Choosing N-representability conditions beyond P, Q and G: the valence electrons of arsine with its As–H2, As–H3 and As–H4 bonds stretched to 2.85 Å

Arsine (AsH₃, SMILES [AsH3]), with its As–H2, As–H3 and As–H4 bonds stretched from 1.50 to 2.85 Å. We keep 8 electrons in 7 atom-centred combinations of RHF/def2-SVP orbitals, and freeze the other 28. They are 1 = s(As), 2 = p(As→H3), 3 = s(H3), 4 = p(As→H2), 5 = s(H2), 6 = p(As→H4), 7 = s(H4).

H = Σ h_pq E_pq + ½ Σ (pq|rs)(E_pq E_rs − δ_qr E_ps), where E_pq = a_p†a_q + b_p†b_q, and a and b annihilate up and down electrons. Our bounds are for this finite model, defined by these rounded integrals, with h_pq = h_qp, (pq|rs) = (qp|rs) = (rs|pq) and all others zero. Repulsion integrals under 2 were replaced by their mean field. All energies are in millihartree.
h11 = −2746, h22 = −2264, h33 = −1690, h44 = −2264, h55 = −1690, h66 = −2264, h77 = −1690, h12 = −86, h13 = −8, h14 = −86, h15 = −8, h16 = −86, h17 = −8, h23 = −21, h24 = −12, h25 = −2, h26 = −12, h27 = −2, h34 = −2, h35 = −3, h36 = −2, h37 = −3, h45 = −21, h46 = −12, h47 = −2, h56 = −2, h57 = −3, h67 = −21
(11|11) = 468, (11|22) = 391, (11|33) = 178, (11|44) = 391, (11|55) = 178, (11|66) = 391, (11|77) = 178, (22|22) = 390, (22|33) = 218, (22|44) = 339, (22|55) = 176, (22|66) = 339, (22|77) = 176, (33|33) = 631, (33|44) = 176, (33|55) = 132, (33|66) = 176, (33|77) = 132, (44|44) = 390, (44|55) = 218, (44|66) = 339, (44|77) = 176, (55|55) = 631, (55|66) = 176, (55|77) = 132, (66|66) = 390, (66|77) = 218, (77|77) = 631
(12|12) = 78, (14|14) = 78, (16|16) = 78, (23|23) = 5, (24|24) = 23, (26|26) = 23, (45|45) = 5, (46|46) = 23, (67|67) = 5
(11|12) = −12, (11|14) = −12, (11|16) = −12, (11|23) = −12, (11|24) = −2, (11|26) = −2, (11|45) = −12, (11|46) = −2, (11|67) = −12, (22|12) = 23, (22|14) = 4, (22|15) = −2, (22|16) = 4, (22|17) = −2, (22|23) = −4, (22|24) = 2, (22|26) = 2, (22|45) = −7, (22|67) = −7, (33|12) = 37, (33|13) = −6, (33|23) = −9, (33|24) = 4, (33|26) = 4, (44|12) = 4, (44|13) = −2, (44|14) = 23, (44|16) = 4, (44|17) = −2, (44|23) = −7, (44|24) = 2, (44|45) = −4, (44|46) = 2, (44|67) = −7, (55|14) = 37, (55|15) = −6, (55|24) = 4, (55|45) = −9, (55|46) = 4, (66|12) = 4, (66|13) = −2, (66|14) = 4, (66|15) = −2, (66|16) = 23, (66|23) = −7, (66|26) = 2, (66|45) = −7, (66|46) = 2, (66|67) = −4, (77|16) = 37, (77|17) = −6, (77|26) = 4, (77|46) = 4, (77|67) = −9
(12|13) = −6, (12|14) = −2, (12|16) = −2, (12|23) = 7, (12|24) = 5, (12|26) = 5, (14|15) = −6, (14|16) = −2, (14|24) = 5, (14|45) = 7, (14|46) = 5, (16|17) = −6, (16|26) = 5, (16|46) = 5, (16|67) = 7

How cheaply can we bound the energy E of the lowest singlet to within 0.5? The variational 2-RDM (two-electron reduced density matrix) lower bound, or bootstrap, is a semidefinite program. Its unknowns are the one- and two-body moments (expectation values), and it minimizes ⟨H⟩ under conditions that the true state meets. The moments that it finds, the minimizer, need not be those of any state. They can be taken real, and averaged over spin rotations. We start with the sum rules ⟨N⟩ = 8, ⟨E_pq N⟩ = 8⟨E_pq⟩ and ⟨S²⟩ = 0, and with ⟨O†O⟩ ≥ 0 for every O that removes two electrons (the P condition), adds two (Q) or moves one (G). At each step we try further conditions, going on to larger ones, up to a limit, if none gains much. We shortlist them by their results, and from that list keep the cheapest that meets the target, or else the cheapest that gains at least half as much as the best.

For orbital 1, say, α1 = a1†a1, β1 = b1†b1, α1′ = 1 − α1, n1 = E11, q1 = n1 − 1, S1 is its spin, and s1 projects on single occupation. A configuration lists the number of electrons in each orbital. The upper bound comes from a trial state, here the lowest singlet eigenvector, at −10750.72. Its main configurations, with their weights rounded down, are 2111111 72.0%, 2021111 5.0%, 2110211 5.0%, 2111102 5.0%, 2111120 2.8%, 2112011 2.8%. Numbers are computed in floating point unless they are called proved. Proved bounds are rounded outwards. Unproved energies and gains can be off by 1 in their last digit, as we round them so that they add up. Working uses the printed numbers, an expectation value given without working uses the unrounded moments, and a 0 may be a small number rounded.

Step 1. P, Q and G give −10761.49, which leaves a gap of 10.77. We show a few of the moments, rounded, in units of 10⁻⁴. We mostly pick ones that differ a lot from the trial state's, or that a test below depends on.
moment | meaning | trial state | minimizer
S2·S3 | spin correlation of p(As→H3) and s(H3) | −5887 | −6421
S2·S4 | spin correlation of p(As→H3) and p(As→H2) | 1439 | 1699
S4·S5 | spin correlation of p(As→H2) and s(H2) | −5887 | −6421
S4·S6 | spin correlation of p(As→H2) and p(As→H4) | 1439 | 1699
S6·S7 | spin correlation of p(As→H4) and s(H4) | −5887 | −6421
E32 | an electron from p(As→H3) to s(H3) | 5621 | 5690
E54 | an electron from p(As→H2) to s(H2) | 5621 | 5690
Against the trial state, the minimizer changes the terms of H that move no electrons by −3.5. Among the others, it saves most on moving an electron from p(As→H3) to s(H3) (−1.3), then an electron from p(As→H2) to s(H2) (−1.3), then an electron from p(As→H4) to s(H4) (−1.3).

To find the numbered tests, we scan thousands of simple inequalities at the minimizer, and pick a few that it breaks, favouring short ones with a large estimated gain. For contrast, we sometimes add one that it meets.

(1) W = S6·S7 − S4·S6 vanishes unless p(As→H4) has an unpaired electron. If only orbital 7 has one too, W ≥ −¾, and if only 4 has, W ≥ −¼. If both have, W is 0 in the quartet and ±½√3 in the doublets. So, rounding down, W ≥ −⅞ s6.
⟨⅞ s6 + S6·S7 − S4·S6⟩ = ⅞(8957) + (−6421) − 1699 ≈ −283, which is impossible. The trial state gives 516.

(2) The spin of p(As→H2) can couple to s(As) only while that holds one electron, and S1·S4 is −¾ in a singlet and ¼ in a triplet. So S1·S4 ≤ ¼ s1.
⟨¼ s1 − S1·S4⟩ = ¼(100) − 15 = 10, so it holds. The trial state gives 20.8.

Erdahl's T1 condition is ⟨O†O + OO†⟩ ≥ 0 for any sum O of products of three annihilators. The three-body terms cancel.
(3) This tests the amplitude for moving two electrons from s(H3) and p(As→H2) to p(As→H3) and s(H2) with the T1 operators u = b2a4a5, v = a2b4a5 and w = a3a4b4, writing (u,v) for ⟨u†v + vu†⟩.
(u,u) = ⟨β2α4α5 + β2′α4′α5′⟩ = ⟨1 − β2 − α4 − α5 + β2α4 + β2α5 + α4α5⟩ = 10000 − 4883 − 4883 − 5149 + 1807 + 3145 + 133 = 170
(v,v) = ⟨α2β4α5 + α2′β4′α5′⟩ = ⟨1 − α2 − β4 − α5 + α2β4 + α2α5 + β4α5⟩ = 10000 − 4883 − 4883 − 5149 + 1807 + 1909 + 4414 = 3215
(w,w) = ⟨α3α4β4 + α3′α4′β4′⟩ = ⟨1 − α3 − α4 − β4 + α3α4 + α3β4 + α4β4⟩ = 10000 − 5149 − 4883 − 4883 + 1909 + 3145 + 405 = 544
(u,v) = ⟨−a2†b4†b2a4⟩ = 1133
(u,w) = ⟨−a5†b2†b4a3⟩ = −132
(v,w) = ⟨−a2†a5†a4a3⟩ = −925
For O = 2u − v − w, (O,O) = 4(170) + 3215 + 544 − 4(1133) − 4(−132) + 2(−925) = −1415, which is impossible. The trial state gives 334.

T2 is like T1, but for products of a creator followed by two annihilators. T2′ extends T2 by letting each of its two squares add its own single annihilators, on any of the same orbitals, to O. Braces limit O to some orbitals. Three sets in braces give the orbitals for each of O's three factors. Doublet or quartet limits O to that spin. We can ask that a few orbitals have a positive reduced density matrix, with only the electron numbers and spins that the other orbitals can complete. Its higher moments are new unknowns, shared with any other condition on those orbitals. Occupation probabilities are only the diagonal of a density matrix: each pattern of up and down electrons on the orbitals gets a nonnegative probability. The stability condition is ⟨[O†, [H, O]]⟩ ≥ 0 for every combination O of the E_pq, which keeps N and S and so can't lower the energy.
A condition's cost is its number of Lagrange multipliers: one for an equation or inequality, and r(r + 1)/2 for each spin block with r rows, which makes 3724 for P, Q and G. Its least eigenvalue is that of its matrix at the current minimizer, in the moments' units, with a row for each distinct product of operators. Its gain is the rise in the bound when we add it and solve again. A density matrix has a row for each allowed state. Higher moments are chosen to make the least eigenvalue as large as possible, even where kept conditions share them.
To search for good orbitals for a type of condition, we estimate the gains of many choices, solve with up to three of the most promising, and list the best. Other candidates may just take the orbitals of a numbered test. In all we solve with 19 conditions, and list 9.
condition | cost | least eigenvalue | gain
T1 on {4}{2,3}{4,5} | 24 | −300 | 1.35
occupation probabilities of {2,4,5} | 36 | 0.20 | 0.00
density matrix of {4,6,7} | 105 | −36 | 0.99
density matrix of {2,4,5} | 105 | −36 | 0.99
T1 on {2,3,4,5} | 220 | −327 | 1.59
doublet T2 on {4,5,7}†{3,7}{2,3,6,7} | 666 | −327 | 3.41
T2′ on {2,3,6}†{4,7}{5,6} | 744 | −292 | 2.92
quartet T2 on {2,3,4,6}†{2,4,6,7}{3,4,6,7} | 820 | −385 | 2.55
stability condition | 1225 | – | 0.00
Nothing comes from the stability condition, since P, Q and G are the same in any orbitals, so that no rotation of the minimizer can lower its energy. We keep doublet T2 on {4,5,7}†{3,7}{2,3,6,7}, and the gap falls to 7.36.

Step 2.
moment | meaning | trial state | minimizer
S2·S6 | spin correlation of p(As→H3) and p(As→H4) | 1439 | 1776
S2·S7 | spin correlation of p(As→H3) and s(H4) | −1860 | −2414
E54 | an electron from p(As→H2) to s(H2) | 5621 | 5794
E41² | a pair from s(As) to p(As→H2) | −112 | −225
E72E36 | electrons from p(As→H3) to s(H4) and from p(As→H4) to s(H3) | −1778 | −1579

(4) This tests the amplitude for moving two electrons from p(As→H3) and p(As→H4) to s(H3) and s(H4) with the T1 operators u = a2a3b6, v = b2a3a6 and w = a3b3a7.
(u,u) = ⟨α2α3β6 + α2′α3′β6′⟩ = ⟨1 − α2 − α3 − β6 + α2α3 + α2β6 + α3β6⟩ = 362
(v,v) = ⟨β2α3α6 + β2′α3′α6′⟩ = ⟨1 − β2 − α3 − α6 + β2α3 + β2α6 + α3α6⟩ = 2962
(w,w) = ⟨α3β3α7 + α3′β3′α7′⟩ = ⟨1 − α3 − β3 − α7 + α3β3 + α3α7 + β3α7⟩ = 468
(u,v) = ⟨−a2†b6†b2a6⟩ = 1184
(u,w) = ⟨a7†b3†b6a2⟩ = −47
(v,w) = ⟨−a7†b3†b2a6⟩ = −694
For O = 2u − v − w, (O,O) = 4(362) + 2962 + 468 − 4(1184) − 4(−47) + 2(−694) = −1058, which is impossible. The trial state gives 399.

We solve with 21 conditions, and list 10.
condition | cost | least eigenvalue | gain
occupation probabilities of {1,6,7} | 36 | 0.28 | 0.00
density matrix of {1,6,7} | 105 | −2.4 | 0.43
T2′ on {1,2,3}†{7}{6,7} | 196 | −226 | 0.51
T1 on {2,3,6,7} | 220 | −223 | 0.55
doublet T2 on {1,6,7}†{1,2}{2,3,6} | 561 | −243 | 0.59
quartet T1 | 630 | −12 | 0.00
T2′ on {2,3,6}†{4,7}{5,6} | 744 | −147 | 0.35
T1 on {1,2,3,6,7} | 875 | −253 | 1.22
density matrix of {2,3,5,7} | 902 | −3.8 | 1.57
T2 on {1,3,6,7}†{2,3}{1,3,6,7} | 2236 | −319 | 0.79
The last addition has cut the gain of T2′ on {2,3,6}†{4,7}{5,6} from 2.92 to 0.35. We keep T1 on {1,2,3,6,7}, and the gap falls to 6.14.

Step 3.
moment | meaning | trial state | minimizer
S2·S4 | spin correlation of p(As→H3) and p(As→H2) | 1439 | 1520
S2·S7 | spin correlation of p(As→H3) and s(H4) | −1860 | −2384
S3·S6 | spin correlation of s(H3) and p(As→H4) | −1860 | −2386
S4·S5 | spin correlation of p(As→H2) and s(H2) | −5887 | −6241
E54 | an electron from p(As→H2) to s(H2) | 5621 | 5831

(5) This tests the spins and occupations of p(As→H3), p(As→H2) and s(H2) with the T1 operators u = b2a4a5, v = a2b4a5, w = a2a4b5 and x = a3a5b5.
(u,u) = ⟨β2α4α5 + β2′α4′α5′⟩ = ⟨1 − β2 − α4 − α5 + β2α4 + β2α5 + α4α5⟩ = 213
(v,v) = ⟨α2β4α5 + α2′β4′α5′⟩ = ⟨1 − α2 − β4 − α5 + α2β4 + α2α5 + β4α5⟩ = 3242
(w,w) = ⟨α2α4β5 + α2′α4′β5′⟩ = ⟨1 − α2 − α4 − β5 + α2α4 + α2β5 + α4β5⟩ = 5387
(x,x) = ⟨α3α5β5 + α3′α5′β5′⟩ = ⟨1 − α3 − α5 − β5 + α3α5 + α3β5 + α5β5⟩ = 491
(u,v) = ⟨−a2†b4†b2a4⟩ = 1013
(u,w) = ⟨−a2†b5†b2a5⟩ = −1131
(u,x) = ⟨a3†b5†b2a4⟩ = −61
(v,w) = ⟨−a4†b5†b4a5⟩ = −4160
(v,x) = ⟨−a3†b5†b4a2⟩ = −586
(w,x) = ⟨a3†a5†a4a2⟩ = 647
For O = 7u − 5v − 2w − 2x, (O,O) = 49(213) + 25(3242) + 4(5387) + 4(491) − 70(1013) − 28(−1131) − 28(−61) + 20(−4160) + 20(−586) + 8(647) = −12279, which is impossible. The trial state gives 5711.

(6) Let T = S1 + S4 + S5, the spin of s(As), p(As→H2) and s(H2), and X = s5 − s1 − s4. If just 5 is singly occupied, X = 1 and a spin is left over, so T² ≥ ¾. Otherwise X ≤ 0. So T² ≥ ¾X.
⟨T² − ¾X⟩ = ⟨(3/2) s1 + (3/2) s4 + 2 S1·S4 + 2 S1·S5 + 2 S4·S5⟩ = (3/2)(107) + (3/2)(8852) + 2(14) + 2(−33) + 2(−6241) = 918.5, so it holds. The trial state gives 1784.

We solve with 19 conditions, and list 11.
condition | cost | least eigenvalue | gain
density matrix of {1,4,5} | 105 | −1.8 | 0.38
quartet T2 on {3,4,7}†{2,4,5,7}{3,4,5,7} | 465 | −143 | 0.53
density matrix of {2,3,4,5} | 902 | −7.1 | 1.20
density matrix of {2,3,5,7} | 902 | −2.9 | 1.14
stability condition | 1225 | – | 0.00
density matrices of {2,4,5,6} and {3,4,5,7} | 1804 | −7.9 | 1.76
T1 on {1,4}{2,3,4,5}{1,3,4,5,6,7} | 2106 | −185 | 0.99
doublet T2 on {2,3,5,6,7}†{4}{1,2,3,4,5,6,7} | 2145 | −194 | 0.99
T1 on {1,2,4,5,6,7} | 2695 | −226 | 1.08
T2 on {1,2,3,4,5,6,7}†{5}{2,3,4,5,6,7} | 3633 | −226 | 1.62
quartet T2 on {2,3,4,5,6,7} | 4095 | −233 | 0.79
We keep the density matrix of {2,3,4,5}, and the gap falls to 4.94.

Step 4.
moment | meaning | trial state | minimizer
q4q5 | excess electrons in p(As→H2) times excess electrons in s(H2) | −993 | −1036
S2·S6 | spin correlation of p(As→H3) and p(As→H4) | 1439 | 1550
S4·S6 | spin correlation of p(As→H2) and p(As→H4) | 1439 | 1609
E54 | an electron from p(As→H2) to s(H2) | 5621 | 5693
E54n5 | an electron from p(As→H2) to s(H2), times electrons in s(H2) | 3157 | 3262
Against the trial state, the minimizer changes the terms of H that move no electrons by +2.1. Among the others, it saves most on moving an electron from p(As→H2) to s(H2) (−1.2), then an electron from p(As→H3) to s(H3) (−1.1), then a pair from s(As) to p(As→H2) (−0.6).

(7) This tests the amplitude for moving two electrons from s(As) to p(As→H2) and s(H2) with the T1 operators u = a4a5b5, v = a4b4a5, w = a1a5b5 and x = a1b1a5.
(u,u) = ⟨α4α5β5 + α4′α5′β5′⟩ = ⟨1 − α4 − α5 − β5 + α4α5 + α4β5 + α5β5⟩ = 5
(v,v) = ⟨α4β4α5 + α4′β4′α5′⟩ = ⟨1 − α4 − β4 − α5 + α4β4 + α4α5 + β4α5⟩ = 45
(w,w) = ⟨α1α5β5 + α1′α5′β5′⟩ = ⟨α1′ − α1′α5 − α1′β5 + α5β5⟩ = 671
(x,x) = ⟨α1β1α5 + α1′β1′α5′⟩ = ⟨α5 + α1′β1′ − α1′α5 − β1′α5⟩ = 5095
(u,v) = ⟨b5†b4 − b5†b4α4 − b5†b4α5⟩ = −2
(u,w) = ⟨−a4†a1 + a4†a1α5 + a4†a1β5⟩ = −57
(u,x) = ⟨−a4†b5†b1a1⟩ = −248
(v,w) = ⟨−a4†b4†b5a1⟩ = −91
(v,x) = ⟨a4†b4†b1a1⟩ = −97
(w,x) = ⟨b5†b1α1′ − b5†b1α5⟩ = −90
For O = 17u + 5v + 2w + x, (O,O) = 289(5) + 25(45) + 4(671) + 5095 + 170(−2) + 68(−57) + 34(−248) + 20(−91) + 10(−97) + 4(−90) = −5449, which is impossible. The trial state gives 1216.

Three-positivity is ⟨O†O⟩ ≥ 0 for every O with terms of degree one and three, with the three-body moments as new unknowns.
We solve with 13 conditions, and list 9.
condition | cost | least eigenvalue | gain
(7) for every choice of orbitals | 210 | – | 0.12
T2′ on {5,6,7}†{4,5}{5,6,7} | 981 | −151 | 0.34
three-positivity on {1,4,5} | 1094 | −18 | 0.41
stability condition | 1225 | – | 0.00
quartet T2 on {1,2,3,4,5,6,7}†{2,4,5,6,7}{3,4,5,6,7} | 5565 | −150 | 0.37
three-positivity on {2,4,6,7} | 5732 | −188 | 1.25
all of T1 | 6958 | −219 | 1.04
quartet T2 on {1,2,3,4,6,7}†{1,3,4,5,6,7}{2,3,4,5,6,7} | 8001 | −134 | 0.87
T2′ on {2,3,4,5,6,7}†{3,4,6,7}{2,3,4,5,7} | 23271 | −435 | 2.03
We keep three-positivity on {2,4,6,7}, and the gap falls to 3.69.

Step 5.
moment | meaning | trial state | minimizer
q6 | excess electrons in p(As→H4) | −209 | −269
q7 | excess electrons in s(H4) | 258 | 333
q4q5 | excess electrons in p(As→H2) times excess electrons in s(H2) | −993 | −1022
E32 | an electron from p(As→H3) to s(H3) | 5621 | 5670
E54n5 | an electron from p(As→H2) to s(H2), times electrons in s(H2) | 3157 | 3233

(8) This tests the amplitude for moving two electrons from s(As) to p(As→H2) and s(H2) with the T1 operators u = a4a5b5, v = a4b4a5, w = a1b1a5 and x = a1b4a5.
(u,u) = ⟨α4α5β5 + α4′α5′β5′⟩ = ⟨1 − α4 − α5 − β5 + α4α5 + α4β5 + α5β5⟩ = 5
(v,v) = ⟨α4β4α5 + α4′β4′α5′⟩ = ⟨1 − α4 − β4 − α5 + α4β4 + α4α5 + β4α5⟩ = 36
(w,w) = ⟨α1β1α5 + α1′β1′α5′⟩ = ⟨α5 + α1′β1′ − α1′α5 − β1′α5⟩ = 5092
(x,x) = ⟨α1β4α5 + α1′β4′α5′⟩ = ⟨α1′ − α1′β4 − α1′α5 + β4α5⟩ = 4174
(u,v) = ⟨b5†b4 − b5†b4α4 − b5†b4α5⟩ = −2
(u,w) = ⟨−a4†b5†b1a1⟩ = −244
(u,x) = ⟨−a4†b5†b4a1⟩ = 166
(v,w) = ⟨a4†b4†b1a1⟩ = −95
(v,x) = ⟨−a4†a1 + a4†a1β4 + a4†a1α5⟩ = 265
(w,x) = ⟨−b4†b1α1′ + b4†b1α5⟩ = −30
For O = 20u + 9v + w − x, (O,O) = 400(5) + 81(36) + 5092 + 4174 + 360(−2) + 40(−244) − 40(166) + 18(−95) − 18(265) − 2(−30) = −9358, which is impossible. The trial state gives 946.

condition | cost | least eigenvalue | gain
T1 on {5}{1,4}{1,4,5} | 22 | −27 | 0.29
(8) for every choice of orbitals | 210 | – | 0.18
quartet T1 | 630 | 3.3 | 0.00
density matrices of {1,2,3,6} and {1,3,4,5} | 1804 | −0.70 | 0.96
all of T1 | 6958 | −164 | 0.71
doublet T2 on {2,3,4,5,6,7}†{4,5,6,7}{3,4,5,6,7} | 10440 | −168 | 0.32
T2′ on {2,3,4,5,6,7}†{3,4,6,7}{2,3,4,5,7} | 23271 | −311 | 0.83
doublet T2 | 58996 | −231 | 3.02
all of T2 | 69874 | −231 | 3.02
We keep doublet T2, and the gap falls to 0.67.

We stop here, as the conditions have grown too costly.

These five additions cost 67171, and fall short of the target. Leaving out each addition in turn would lose 0.00, 0.03, 0.08, 0.01 and 3.02. For comparison, P, Q and G would leave 4.51 with all of T1 at a cost of 6958, or 0.79 with all of T2′ at a cost of 74781.

For the conditions that we kept, the Lagrange multipliers write H as a constant plus terms with nonnegative expectation values (a sum-of-squares certificate, too long to print). Rounding them and the trial state, checking in exact arithmetic and rounding the result outwards proves −10751.39 ≤ E ≤ −10750.71.
Evaluating the certificate in the trial state shows where the remaining gap is, rounded so as to add up: 0.03 in P, 0.01 in Q, 0.05 in G, 0.02 in T1 on {1,2,3,6,7}, 0.05 in the density matrix of {2,3,4,5}, 0.01 in three-positivity on {2,4,6,7} and 0.50 in doublet T2. The other condition has under 0.01.